Raising a lower bound a few Pauli strings at a time: two Be–O π bonds of BeO at 1.14 Å

BeO, with its nuclei 1.14 Å apart along z. We keep 4 electrons in 4 atom-centred combinations of RHF/cc-pVTZ orbitals, and freeze the other 8. They are 1 = px(Be), 2 = px(O), 3 = py(Be), 4 = py(O).

We keep only the states in which each of the orbital pairs (1, 2) and (3, 4) holds one up and one down electron. Each electron is then a qubit, which is 0 in the first orbital of its pair and 1 in the second. Qubits 1 and 2 are the pairs' up electrons, and 3 and 4 their down electrons. Leaving out states can only raise the energy, so a lower bound for these qubits is not one for the whole active space. In Pauli strings, with rounded coefficients in millihartree and without its constant or any very small terms, H is defined as the average of this sum and its image under the exchange of qubits 1 ↔ 3 and 2 ↔ 4:
−305 X1 + 542 Z1 − 305 X2 + 542 Z2 + 5 X1X2 + 17 X1Z2 − 4 Y1Y2 + 17 Z1X2 + 192 Z1Z2 + 9 X1X3 + 23 X1Z3 + 136 Z1Z3 + 12 X1X4 + 19 X1Z4 + 19 Z1X4 + 222 Z1Z4 + 9 X2X4 + 23 X2Z4 + 136 Z2Z4

E₀ is the lowest eigenvalue of this H. Its energy is linear in the moments, the expectation values of Pauli strings. As H is real, we can take the state to be real, so that strings with an odd number of Y's have moment zero. We also average the state over the exchange, so that a string and its image have the same moment. Minimizing ⟨H⟩ over all values of the moments that meet a chosen set of necessary conditions is a semidefinite program, and gives a lower bound (the moment or sum-of-squares hierarchy, or bootstrap).

The conditions that we impose are:
- Box bounds: every moment is within ±1.
- The square O†O has ⟨O†O⟩ ≥ 0 for every real combination O of the operators in a chosen basis, so that their moment matrix ⟨A†B⟩ is positive semidefinite. The basis can hold 1 and any string on one or two qubits, times i if it has an odd number of Y's. Products follow from X² = Y² = Z² = 1, XY = iZ, YZ = iX and ZX = iY. A moment enters the program when it first appears in H or in a condition, so a larger basis can bring new unknowns. So we test a candidate on the known part of its matrix, leaving out the operators whose products with it are new moments.

This H is small enough to diagonalize, so we do that first. To make a trial state, we take the main kets of the exact lowest state, and optimize and round their amplitudes. This trial state, which we don't normalize, gives an upper bound. Its kets give the qubits in order, with Z = 1 on 0 and Z = −1 on 1.
ψ = 50|1111⟩ + 40|1110⟩ + 40|1101⟩ + 40|1011⟩ + 40|0111⟩ + 21|1100⟩ + 21|0011⟩ + 19|0110⟩ + 19|1001⟩ + 16|1010⟩ + 16|0101⟩ + 5|1000⟩ + 5|0100⟩ + 5|0010⟩ + 5|0001⟩
Its energy is U ≈ −973.349. By the gap we mean U minus the lower bound, and by a gain or loss a rise or fall of the lower bound. We also use E₀ to judge our progress and decide when to stop.

We start with these operators in the basis:
Basis: 1, X1, Z1, X2, Z2, X3, Z3, X4, Z4
The bound is then −1183.6.

At each step we look for single operators or small groups that would rule out the current minimizer, and shortlist them, mainly by cheap estimates that use ψ. We try each candidate by solving again, and keep the one that raises the bound most per operator. Those that we show or work through are picked afterwards: the winner, and a sample that favours large gains and violations. Choices are made before rounding, and ties or very near ties are broken arbitrarily. Gains, losses and computed bounds follow from the rounded gaps, so a very small gain or loss shows as zero. Moments, matrix entries, weights and other diagnostics are each rounded from unrounded values, so they can disagree in the last digits, or show as zero when small. Numbers are computed in floating point unless they are called proved. Proved bounds are rounded outwards, and the windows between them come from the printed numbers. By the minimizer we mean the optimal moments, taken near their analytic centre if they aren't unique.

The dual solution is a certificate: it writes ⟨H⟩ as the bound plus nonnegative terms, such as weighted squares. A term's slack is its value in ψ, so the slacks add up to the gap and show where the bound, or ψ, falls short. In a tight certificate, an operator's square can therefore have a large weight only if the operator nearly annihilates ψ. A certificate's split into squares isn't unique, so squares that we quote in different places can come from different splits. If a square averages to −v at the minimizer, forcing it up to zero should raise the bound by about kv²/2, where k is its stiffness. A new operator often gains more than that, since it allows other squares too. One extra solve gives the stiffness of every square: 1/k = gᵀ(∇²Φ)⁻¹g, where g is the gradient of that average with respect to the independent moments, and Φ = −μ Σ log det is the interior-point solver's barrier, summed over the blocks and scalar inequalities, at the central path's point with μ = gap/200. These estimates can be a poor guide, so we leave them out of a step's table, or its set of worked examples, if that has an estimate far above the gap.

Step 1. The gap is 210.3. We try 50 candidates, and show 7.
Terms with most slack, taking at most one from each block: the square of Z1 + Z2 + Z3 + 1.43 + … with weight 60 has 125.
The off-diagonal moments that lower the minimizer's energy most, relative to ψ, are ⟨X1⟩ = 0.88 (0.81 in ψ; coefficient −305 in ⟨H⟩, counting every term with this moment), ⟨X2⟩ = 0.88 (0.81 in ψ; coefficient −305 in ⟨H⟩) and ⟨X1Z3⟩ = −0.83 (−0.51 in ψ; coefficient 23 in ⟨H⟩).
add | lowest eigenvector of the enlarged matrix | eigenvalue −v | eigenvector's square in ψ | k | kv²/2 | gain
iY1 | 0.7 Z1 − 0.5 iY1 + 0.4 X1 − 0.2 Z2 + … | −0.51 | 0.19 | 780 | 101 | 114.7
iY3 | 0.7 Z3 − 0.5 iY3 + 0.4 X3 + 0.2 Z1 + … | −0.51 | 0.19 | 780 | 101 | 114.7
iX1Y2 | 0.6 Z1 − 0.6 Z2 + 0.6 iX1Y2 | −1.0 | 0.34 | 41 | 21 | 66.1
iX1Y2, iY1X2 | 0.5 Z1 − 0.5 Z2 + 0.5 iX1Y2 − 0.5 iY1X2 | −2.0 | <0.01 | 18 | 36 | 105.8
iY1X2 | 0.6 Z1 − 0.6 Z2 − 0.6 iY1X2 | −1.0 | 0.34 | 41 | 21 | 66.1
iX2Y3 | 0.6 X3 − 0.5 iX2Y3 + 0.4 Z3 + 0.3 Z1 + … | −0.49 | 0.26 | 830 | 100 | 51.2
iZ2Y3 | 0.6 Z3 + 0.5 iZ2Y3 − 0.4 X3 + 0.2 X1 + … | −0.51 | 0.19 | 420 | 55 | 34.5
We keep iY1. To see why iY1 and Z1 go together, note that iY1|0111⟩ = Z1|1111⟩. These kets have amplitudes 40 and 50 in ψ, so they cancel in iY1 − 0.8 Z1. Its square averages to 0.34 in ψ, against 1.0 for iY1 alone. The new certificate has iY1 in the square of Z1 − 0.83 iY1 + 0.44 Z4 + 0.89 + …, with weight 191.

Step 2. The gap is 95.6. We try 50 candidates, and show 12.
Terms with most slack: the square of Z4 + 0.92 Z2 + 0.79 Z1 + 1.05 + … with weight 65 has 67.
(a) The minimizer has ⟨Y1Y2⟩ = 1 (0.14 in ψ; coefficient −4 in ⟨H⟩), ⟨X1⟩ = 0.74, ⟨X2⟩ = 0.91 and ⟨Z1Z2⟩ = 0.44. For O = iY2 − 0.9 iY1 − 0.7 Z2 + 0.6 Z1,
⟨O†O⟩ = 2.66 − 1.8⟨Y1Y2⟩ − 1.4⟨X2⟩ − 1.08⟨X1⟩ − 0.84⟨Z1Z2⟩ = 2.66 − 1.80 − 1.27 − 0.80 − 0.37 = −1.58, against 0.23 in ψ.
Adding iY2 gains 84.7.
(b) The minimizer has ⟨Z2Z4⟩ = −0.65 (0.13 in ψ). For O = X2 − 0.7 Z2Z4 − 1.2,
⟨O†O⟩ = 2.93 − 2.4⟨X2⟩ + 1.68⟨Z2Z4⟩ = 2.93 − 2.18 − 1.09 = −0.34, against 1.2 in ψ.
Adding Z2Z4 would bring in the new moments ⟨X1Z2Z4⟩ and ⟨Z1Z2Z4⟩. It gains 55.2.
Gains from other candidates: iX1Y2 → 27.7; iY1Z4, iZ1Y4 and iY2Z4 → 75.3; Z1Z4 → 3.6; iY2Z3 → 15.6; X2X4 → 48.6; iX2Y4 → 33.4; iY2Z4 → 62.6; Z2X4 → 33.4; iZ2Y4 → 62.6; iY3Z4 → 4.0.
We keep iY2. Note that iY2|1011⟩ = Z2|1111⟩. These kets have amplitudes 40 and 50 in ψ, so they cancel in iY2 − 0.8 Z2. Its square averages to 0.34 in ψ, against 1.0 for iY2 alone. The new certificate has iY2 in the square of Z2 − 0.97 iY2 + 0.37 Z4 + 0.67 + …, with weight 155, and its cross terms with iY2 supply all of the coefficient −305 of ⟨X2⟩ in ⟨H⟩.

Step 3. The gap is 10.90. We try 48 candidates, and show 10.
Off the diagonal, the energy is lowered most by ⟨X1X4⟩ = 0.49 (0.66 in ψ; coefficient 12 in ⟨H⟩), ⟨X1X3⟩ = 0.46 (0.65 in ψ; coefficient 9 in ⟨H⟩), ⟨X2X4⟩ = 0.46 (0.65 in ψ; coefficient 9 in ⟨H⟩) and ⟨X1Z2⟩ = −0.49 (−0.45 in ψ; coefficient 17 in ⟨H⟩).
The minimizer has ⟨X1X4⟩ = 0.49 (0.66 in ψ; coefficient 12 in ⟨H⟩), ⟨X1⟩ = 0.79 and ⟨X2⟩ = 0.79. For O = X2 + X3 − X2X3 − 1,
⟨O†O⟩ = 4 + 4⟨X1X4⟩ − 4⟨X1⟩ − 4⟨X2⟩ = 4.00 + 1.96 − 3.16 − 3.16 = −0.36, against 0.12 in ψ.
Adding X2X3 would bring in 4 new moments, and give the enlarged matrix the lowest eigenvalue −0.093, whose eigenvector's square has stiffness 1400, which suggests a gain of 6.1. It gains 1.27.
Other candidates:
add | eigenvector | −v | in ψ | k | kv²/2 | gain
iY3, iY1X3, Z1X3 | 0.4 X3 + 0.4 Z1X3 − 0.4 iY1X3 − 0.5 + … | −0.049 | 0.039 | 4100 | 4.9 | 4.89
X1Z2 | 0.6 iY2 − 0.5 iY1 + 0.3 Z1 − 0.2 X1Z2 + … | −0.010 | 0.018 | 9100 | 0.46 | 0.41
X1X3 | 0.5 X1 + 0.5 X3 − 0.5 X1X3 − 0.5 + … | −0.12 | 0.027 | 890 | 6.4 | 2.16
iZ1Y3 | 0.5 Z3 − 0.5 X3 + 0.4 X4 + 0.2 iZ1Y3 + … | −0.036 | 0.030 | 3000 | 1.9 | 3.26
Z1Z3 | 0.4 Z1 + 0.4 Z3 + 0.3 Z1Z3 + 0.7 + … | −0.069 | 0.015 | 1500 | 3.6 | 2.90
iZ1Y4 | 0.5 X4 − 0.5 Z4 − 0.5 X3 − 0.1 iZ1Y4 + … | −0.016 | 0.030 | 2300 | 0.29 | 1.80
X2X4 | 0.5 X2 + 0.5 X4 − 0.5 X2X4 − 0.5 + … | −0.12 | 0.027 | 890 | 6.4 | 2.16
iZ2Y4 | 0.5 Z4 − 0.5 X4 + 0.4 X3 + 0.2 iZ2Y4 + … | −0.036 | 0.030 | 3000 | 1.9 | 3.26
Z2Z4 | 0.4 Z2 + 0.4 Z4 + 0.3 Z2Z4 + 0.7 + … | −0.069 | 0.015 | 1500 | 3.6 | 2.90
We keep iZ1Y3.

Step 4. The gap is 7.64. We try 49 candidates, and show 6.
Off the diagonal, the energy is lowered most by ⟨X2X4⟩ = 0.47 (0.65 in ψ; coefficient 9 in ⟨H⟩), ⟨X1X4⟩ = 0.52 (0.66 in ψ; coefficient 12 in ⟨H⟩), ⟨X1X3⟩ = 0.55 (0.65 in ψ; coefficient 9 in ⟨H⟩) and ⟨Z1X2⟩ = −0.481 (−0.448 in ψ; coefficient 17 in ⟨H⟩).
The minimizer has ⟨X2X4⟩ = 0.47 (0.65 in ψ; coefficient 9 in ⟨H⟩) and ⟨X2⟩ = 0.789. For O = X2 + X4 − X2X4 − 1,
⟨O†O⟩ = 4 + 4⟨X2X4⟩ − 8⟨X2⟩ = 4.00 + 1.88 − 6.31 = −0.43, against 0.10 in ψ.
Adding X2X4 would bring in the new moments ⟨X1X2X4⟩ and ⟨Z1X2X4⟩, and give eigenvalue −0.11 and stiffness 990, so we expect 6.0. It gains 2.24.
Other candidates:
add | eigenvector | −v | in ψ | k | kv²/2 | gain
X1Z3 | 0.4 X1 − 0.4 Z3 + 0.2 X1Z3 − 0.7 + … | −0.0064 | 0.010 | 23000 | 0.47 | 0.32
X2X3 | 0.5 X2 + 0.5 X3 − 0.5 X2X3 − 0.6 + … | −0.076 | 0.028 | 830 | 2.4 | 0.79
iX2Y4, X2Z4 | 0.4 X2 + 0.4 X2Z4 − 0.4 iX2Y4 − 0.5 + … | −0.048 | 0.040 | 4800 | 5.5 | 1.90
iZ2Y4 | 0.5 Z4 − 0.4 X4 + 0.2 iZ2Y4 + 0.5 + … | −0.025 | 0.020 | 3700 | 1.2 | 2.77
Z2Z4 | 0.4 Z2 + 0.4 Z4 + 0.3 Z2Z4 + 0.7 + … | −0.064 | 0.014 | 1600 | 3.3 | 2.82
We keep Z2Z4. The new certificate has Z2Z4 in the square of Z2 − 0.93 iY2 + 0.15 Z2Z4 + 0.42 + …, with weight 83.

Step 5. The gap is 4.82. We try 47 candidates, and show 6.
Terms with most slack: the square of Z1 − 0.76 iY1 + 0.43 Z3 + 1.34 + … with weight 99 has 2.6.
Off the diagonal, the energy is lowered most by ⟨X1X4⟩ = 0.54 (0.66 in ψ; coefficient 12 in ⟨H⟩), ⟨X1X3⟩ = 0.56 (0.65 in ψ; coefficient 9 in ⟨H⟩) and ⟨X2X4⟩ = 0.57 (0.65 in ψ; coefficient 9 in ⟨H⟩).
The minimizer has ⟨X1X4⟩ = 0.543 (0.66 in ψ; coefficient 12 in ⟨H⟩), ⟨X1⟩ = 0.799 and ⟨X2⟩ = 0.803. For O = X1 + X4 − X1X4 − 1,
⟨O†O⟩ = 4 + 4⟨X1X4⟩ − 4⟨X2⟩ − 4⟨X1⟩ = 4.00 + 2.17 − 3.21 − 3.20 = −0.24, against 0.12 in ψ.
Adding X1X4 would bring in 5 new moments, and give eigenvalue −0.063 and stiffness 710, so we expect 1.4. It gains 0.58.
Other candidates:
add | eigenvector | −v | in ψ | k | kv²/2 | gain
iX1Y3 | 0.5 X1 + 0.4 X3 − 0.1 iX1Y3 − 0.4 + … | −0.0034 | 0.014 | 3900 | 0.02 | 0.11
Z1Z4 | 0.4 Z1 − 0.3 Z2 + 0.3 Z1Z4 + 0.6 + … | −0.041 | 0.012 | 2100 | 1.8 | 0.68
X2X3 | 0.5 X2 + 0.5 X3 − 0.4 X2X3 − 0.6 + … | −0.063 | 0.026 | 700 | 1.4 | 0.57
iZ2Y3 | 0.5 Z3 − 0.4 X3 + 0.4 X4 + 0.2 iZ2Y3 + … | −0.016 | 0.012 | 2200 | 0.28 | 1.90
iZ2Y4 | 0.6 Z2Z4 − 0.4 iZ2Y4 + 0.3 X3 − 0.3 Z3 + … | −0.017 | 0.014 | 640 | 0.09 | 0.14
We keep iZ2Y3. The new certificate has iZ2Y3 in the square of Z2 − 0.75 iY2 + 0.61 Z3 + 0.2 iZ2Y3 + 1.47 + …, with weight 79, and its cross terms with iZ2Y3 supply all of the coefficient 19 of ⟨X1Z4⟩ in ⟨H⟩.

Step 6. The gap is 2.924. We try 49 candidates, and show 9.
Terms with most slack: the square of Z2 − 0.75 iY2 + 0.75 Z1 + 1.16 + … with weight 143 has 1.3.
Off the diagonal, the energy is lowered most by ⟨X1X4⟩ = 0.61 (0.66 in ψ; coefficient 12 in ⟨H⟩), ⟨X2X4⟩ = 0.60 (0.65 in ψ; coefficient 9 in ⟨H⟩), ⟨X1X3⟩ = 0.627 (0.652 in ψ; coefficient 9 in ⟨H⟩) and ⟨Z1X2⟩ = −0.460 (−0.448 in ψ; coefficient 17 in ⟨H⟩).
add | eigenvector | −v | in ψ | k | kv²/2 | gain
iY1Z2 | 0.3 X2 + 0.2 X1 − 0.08 iY1Z2 − 0.8 + … | −0.0032 | 0.0077 | 67000 | 0.34 | 0.452
iY1X3 | 0.7 iY1 − 0.5 Z1 − 0.3 Z3 − 0.2 iY1X3 + … | −0.0039 | 0.0025 | 9800 | 0.075 | 0.134
iY1Z3 | 0.6 X3 − 0.5 iY1Z3 + 0.4 iZ1Y3 − 0.4 X1 + … | −0.010 | 0.0023 | 70 | 0.004 | 0.057
iY1Z4 | 0.6 X1 − 0.2 iY1 − 0.1 iY1Z4 − 0.6 + … | −0.0031 | 0.0078 | 2400 | 0.012 | 0.041
iY2X3 | 0.7 iY2 − 0.5 Z2 − 0.3 X2 − 0.2 iY2X3 + … | −0.0055 | 0.0066 | 17000 | 0.26 | 0.393
iY2X3, Z2X3 | 0.5 Z2X3 − 0.4 Z2 − 0.4 iY2X3 − 0.4 + … | −0.030 | 0.0051 | 1500 | 0.68 | 0.471
iZ2Y4 | 0.6 Z2Z4 − 0.5 iZ2Y4 + 0.3 iY2 − 0.3 + … | −0.017 | 0.011 | 920 | 0.13 | 0.225
iX3Y4 | 0.4 Z3 − 0.3 X3 + 0.1 iX3Y4 + 0.8 + … | −0.0049 | 0.0057 | 67000 | 0.80 | 0.629
iY3Z4 | 0.3 iY1 + 0.3 Z3 + 0.1 iY3Z4 + 0.7 + … | −0.012 | 0.0034 | 17000 | 1.2 | 1.827
We keep iY3Z4.

Step 7. The gap is 1.097. We try 37 candidates, and show 6.
add | eigenvector | −v | in ψ | k | kv²/2 | gain
iY3 | 0.5 Z1 − 0.5 iY1 − 0.4 iY3 + 0.4 X3 + … | −0.022 | 0.0031 | 500 | 0.12 | 0.250
iY1X3 | 0.4 Z3 + 0.4 iY1 − 0.3 iY1X3 + 0.6 + … | −0.0094 | 0.0065 | 1400 | 0.062 | 0.233
Y1Y3 | 0.5 Z3 + 0.4 iZ1Y3 + 0.3 Y1Y3 + 0.4 + … | −0.017 | 0.0058 | 650 | 0.094 | 0.212
iY2X3 | 0.4 iY2 + 0.4 Z3 − 0.1 iY2X3 + 0.6 + … | −0.0014 | 0.00091 | 35000 | 0.034 | 0.118
iY2Z3 | 0.6 iY2 − 0.6 Z2 + 0.1 iY2Z3 − 0.3 + … | −0.0013 | 0.0017 | 37000 | 0.031 | 0.083
X3Z4 | 0.7 Z2 − 0.5 iY2 + 0.4 X3Z4 − 0.2 iY3Z4 + … | −0.0044 | 0.0030 | 920 | 0.009 | 0.016
We keep iY3.

Step 8. The gap is 0.847. We try 43 candidates, and show 8.
Terms with most slack: the square of iY2 − 0.96 Z2 − 0.53 X2 − 0.81 + … with weight 141 has 0.57.
add | eigenvector | −v | in ψ | k | kv²/2 | gain
iZ1Y2 | 0.5 iY2 − 0.5 X2 − 0.4 iY1 + 0.05 iZ1Y2 + … | −0.00034 | 0.00064 | 92000 | 0.005 | 0.024
iY1X4 | 0.6 iY1 − 0.4 Z1 − 0.08 iY1X4 − 0.5 + … | −0.00091 | 0.00095 | 73000 | 0.030 | 0.042
iZ1Y4 | 0.5 X1 + 0.3 X4 − 0.1 iZ1Y4 − 0.6 + … | −0.00054 | 0.0014 | 10000 | 0.001 | 0.007
iX2Y3 | 0.5 iY3 − 0.5 Z2 − 0.3 X3 − 0.1 iX2Y3 + … | −0.0019 | 0.0014 | 98000 | 0.18 | 0.343
Y2Y3 | 0.5 iY3 − 0.4 X3 − 0.3 Z1 + 0.2 Y2Y3 + … | −0.0023 | 0.0020 | 19000 | 0.050 | 0.351
X2Z4 | 0.7 iY2 − 0.5 Z2 − 0.4 X2 − 0.1 X2Z4 + … | −0.00092 | 0.00064 | 1600000 | 0.68 | 0.197
iZ2Y4 | 0.5 Z2Z4 − 0.4 iZ2Y4 + 0.4 iY2 − 0.3 iY1 + … | −0.0068 | 0.0040 | 1600 | 0.037 | 0.197
X3Z4 | 0.6 Z2 + 0.4 X3Z4 − 0.4 iY2 + 0.3 X3 + … | −0.012 | 0.0035 | 830 | 0.060 | 0.058
We keep Y2Y3. The new certificate has Y2Y3 in the square of iY2 − 0.97 Z2 − 0.54 X2 + 0.25 Y2Y3 + …, with weight 142.

Step 9. The gap is 0.496. We try 34 candidates, and show 10.
Terms with most slack: the square of Z2 − 0.95 iY2 + 0.72 Z3 + 0.99 + … with weight 135 has 0.32.
add | eigenvector | −v | in ψ | k | kv²/2 | gain
iY4, iX2Y4, iY2Z4 | 0.5 Z2Z4 − 0.5 iY2Z4 + 0.4 iY4 − 0.3 + … | −0.0025 | 0.0012 | 6600 | 0.021 | 0.163
iX1Y3 | 0.5 Z1 − 0.4 iY1 − 0.3 iY3 + 0.2 iX1Y3 + … | −0.0013 | 0.00052 | 14000 | 0.012 | 0.043
iY1X3 | 0.5 iY1 − 0.4 Z1 − 0.2 iY1X3 + 0.4 + … | −0.0015 | 0.00053 | 20000 | 0.023 | 0.044
Z2X3 | 0.4 X3 − 0.4 Z2 + 0.4 Z2X3 − 0.5 + … | −0.00074 | 0.00080 | 4100 | 0.001 | 0.001
iX2Y4, iY2Z4, iZ2Y4 | 0.7 Z2Z4 − 0.3 iY2Z4 − 0.3 iZ2Y4 − 0.4 + … | −0.0045 | 0.00094 | 3300 | 0.033 | 0.135
iY2Z4 | 0.4 iY2 + 0.4 Z2Z4 − 0.4 Z3 − 0.3 iY2Z4 + … | −0.0016 | 0.0018 | 4100 | 0.005 | 0.028
iZ2Y4 | 0.5 Z2Z4 + 0.4 iY2 − 0.4 iZ2Y4 − 0.4 Z1 + … | −0.0028 | 0.0016 | 2400 | 0.009 | 0.042
iX3Y4 | 0.5 iY1 − 0.5 Z1 − 0.4 X3 − 0.1 iX3Y4 + … | −0.00042 | 0.0012 | 16000 | 0.001 | 0.002
X3Z4 | 0.5 Z2 + 0.4 X3Z4 + 0.4 X3 − 0.3 iY2 + … | −0.0020 | 0.0020 | 620 | 0.001 | 0.001
Z3Z4 | 0.5 Z2 − 0.3 iY2 − 0.1 Z3Z4 + 0.6 + … | −0.00015 | 0.00060 | 29000 | <0.001 | 0.000
We keep iY4, iX2Y4 and iY2Z4. Note that iY4|1110⟩ = Z4|1111⟩. These kets have amplitudes 40 and 50 in ψ, so they cancel in iY4 − 0.8 Z4. Its square averages to 0.34 in ψ, against 1.0 for iY4 alone. The new certificate has iY4 in the square of Z2 − 0.75 iY4 + 0.73 Z4 + 0.22 iX2Y4 + 0.86 + …, with weight 37, and its cross terms with iY4 supply −52 of the coefficient −305 of ⟨X2⟩ in ⟨H⟩.

With 11 operators added, the bound is −973.682 and the gap is 0.333. We stop here, because little is left to gain in this way.

Putting every allowed operator into the basis would leave a gap of 0.199.

A cheaper search takes the candidate with the highest score per operator at each step, without trying the others. Let −v be the lowest eigenvalue that the candidate's block would have at the minimizer, and s the average in ψ of that eigenvector's square. From the same start, each score picks up to 11 operators, and stops sooner if it finds no candidate that fits. These are its picks, and the gap after each:
By the violation v: iX1Y2 → 144.2; Z1Z3 → 114.0; iY2 → 36.1; X1X3 → 29.20; iY1 → 7.17; X2X4 → 5.46; X2X3 → 4.07; iY1Z3 → 3.67; iY3 → 3.18; Z2Z4 → 2.348; iY4 → 1.883.
By the relative violation v/(v + s): Z1Z3 → 161.0; X1X3 → 155.3; Z2Z4 → 145.3; X2X4 → 143.7; iX1Y4 → 113.2; iY1X4 → 87.5; iX1Y2 → 76.6; Y2Y4 → 76.1; Z2X4 → 73.9; Y1Y4 → 59.8; iY1Z2 → 42.4.
By their product v²/(v + s): iX1Y2 and iY1X2 → 104.5; Z1Z3 → 87.5; iY2 → 18.87; X1X3 → 17.48; X2X4 → 16.60; iY1 → 4.38; iY1Z3 → 3.95; X1X4 → 3.25; iY3 → 2.800; Z2Z4 → 2.097.
The search above left 0.333 after 11 operators.

The sum-of-squares certificate for the conditions that we chose, rounded to rational numbers and verified in exact arithmetic, proves E₀ ≥ −973.683. These are some of its main squares:
weight | operator | slack
165 | Z3 + 0.48 Z2 − 0.35 iY3 + 1.33 + … | 0.135
125 | iY2 − 0.94 Z2 − 0.49 X2 − 0.33 Z4 + … | 0.150
18 | iY4 − 0.71 Z4 − 0.5 iY3 − 0.64 + … | 0.011
13 | Z1 − 0.95 iY1 + 0.49 X4 − 0.5 + … | 0.037
Note that Z2|1011⟩ = iY2|1111⟩. These kets have amplitudes 40 and 50 in ψ, so they cancel in Z2 − 0.8 iY2. Its square averages to 0.34 in ψ, against 1.0 for Z2 alone.

With the trial state, we have proved −973.683 ≤ E₀ ≤ −973.349, a window of 0.334. Our earlier diagonalization gave E₀ ≈ −973.549, so the lower bound is off by 0.134 and the upper by 0.200.